Lowest energy at 3/2 flux quanta per cell in a rectangular lattice with plane group p2mm

A spinless charge in the infinite plane has H = (−i∇ − A)² + V, with

V = −0.1 C₁ + 0.1 C₂ + 0.1 C₃
C₁ = cos x
C₂ = cos x cos y
C₃ = cos 2x

The coordinates are the phases bᵢ·r of the cell's reciprocal basis, so ∇² = ∂x² + 2∂y², with energies in units of ħ²b₁²/2m. Reciprocal vectors G = (h, j) have integer entries, and |G|² = h² + 2j². Lengths are in units of 1/b₁. The field B = curl A is uniform, and B times the cell's area is 2π × 3/2. Bound the bottom E₀ of the spectrum.

Bounds are rounded outwards (lower ones down, upper ones up) unless marked ≈, and the factors exp(−X/2) and √(1 − exp(−X)) below are rounded up. Percentages come from the printed numbers.

The cell's area is 4π²/√2, so B ≈ 0.337619, and without V the Landau levels are (2n + 1)B. Term by term V ≥ −(0.1×1 + 0.1×1 + 0.1×1) = −0.3, and subdividing the cell proves V ≥ v = −0.151. Hence E₀ ≥ B + v ≥ 0.1866. By the diamagnetic inequality, E₀ is also at least its value with no field, which plane waves put above −0.0067. To mix the two, let K = (−i∇ − A)² ≥ B and write H = 0.9K + (0.1K + V). The bracket is at least the bottom of −0.1∇² + V, which plane waves put above −0.0418. So E₀ ≥ 0.9B − 0.0418 ≥ 0.2620, better than either.

Let P project on the lowest Landau level. It turns a wave exp(iG·r) into exp(−X/2) times a unitary, with X = |G|²/2B. These are the waves of V and V²:

wave | G² | sum of coefficients' sizes ≤ | X | exp(−X/2) ≤
C₁ | 1 | 1 | 1.481 | 0.477
C₂ | 3 | 1 | 4.44 | 0.109
C₃ | 4 | 1 | 5.92 | 0.052
C₄ = cos y | 2 | 1 | 2.96 | 0.228
C₅ = cos 2x cos y | 6 | 1 | 8.89 | 0.012
C₆ = cos 2y | 8 | 1 | 11.8 | 0.003
C₇ = cos 3x | 9 | 1 | 13.3 | 0.002
C₈ = cos 3x cos y | 11 | 1 | 16.3 | 0.001
C₉ = cos 2x cos 2y | 12 | 1 | 17.8 | 0.001
C₁₀ = cos 4x | 16 | 1 | 23.7 | 0.001

So ‖PVP‖ ≤ 0.1×0.477 + 0.1×0.109 + 0.1×0.052 = 0.0638. Each wave leaks out of the level with amplitude √(1 − exp(−X)), so the squared coupling to higher levels is at most (0.1×0.879 + 0.1×0.995 + 0.1×0.999)² ≤ 0.0826. It's also at most ‖PV²P‖, and
V² = 0.0125 − 0.01 C₁ + 0.01 C₂ + 0.0075 C₃ − 0.01 C₄ − 0.01 C₅ + 0.0025 C₆ − 0.01 C₇ + 0.01 C₈ + 0.0025 C₉ + 0.005 C₁₀
makes that at most 0.0125 + 0.01×0.477 + 0.01×0.109 + 0.0075×0.052 + 0.01×0.228 + 0.01×0.012 + 0.0025×0.003 + 0.01×0.002 + 0.01×0.001 + 0.0025×0.001 + 0.005×0.001 ≤ 0.0212. The two blocks of H are at least B − 0.0638 ≥ 0.27381 and 3B + v ≥ 0.86185. The 2×2 matrix with that diagonal and squared coupling 0.0212 gives E₀ ≥ 0.2397, which is no improvement. From above, the level's Gaussian state damps each wave by exp(−X). Centred at (0, 1)π, where C₁ ≈ 1.00, C₂ ≈ −1.00 and C₃ ≈ 1.00, it gives E₀ ≤ 0.3140.

The unitaries for (1, 0) and (0, 1) commute up to exp(±2πi × 2/3), so they reduce to 3×3 clock and shift matrices, times phases exp(iθ₁) and exp(iθ₂). Now let P keep N levels. At each θ, Ritz's method gives an upper bound. Any E < (2N + 1)B + v is a lower one if no eigenvalue falls below it on subtracting [PV²P − (PVP)²]/[(2N + 1)B + v − E] (Schur). The best state's energy is stationary in θ, so a grid of half-spacing δ misses it by at most ½Σ|V(G)|(|h| + |j|)²δ² ≈ 0.450δ², an allowance that the lower bounds include.

N | (2N + 1)B + v | E₀ ≥ | E₀ ≤ | width/(B − E₀) | allowance for θ | time
1 | 0.86 | 0.2840 | 0.2949 | 24% | 0.00017 | 0.7 s
2 | 1.54 | 0.2897 | 0.2948 | 11% | 0.00017 | 0.5 s
4 | 2.89 | 0.2919 | 0.2939 | 4.5% | 0.00017 | 0.5 s
8 | 5.59 | 0.29256 | 0.29307 | 1.1% | 0.00017 | 0.7 s
20 | 13.69 | 0.29259 | 0.29277 | 0.40% | 0.00017 | 2.2 s

So 0.29259 ≤ E₀ ≤ 0.29277, and the lattice lowers the energy by between 0.04484 and 0.04503. The table's percentages take B − E₀ as 0.04484. The lowest level's upper bound alone finds 95% of the proved 0.04484. At other fields:

flux quanta | B | E₀ | B − E₀
0 | 0 | [−0.0067, −0.0066] | [0.0066, 0.0067]
1 | 0.22508 | [0.1868, 0.1871] | [0.0379, 0.0383]
3/2 | 0.337619 | [0.29259, 0.29277] | [0.04484, 0.04503]
4 | 0.90032 | [0.8241, 0.8243] | [0.0760, 0.0763]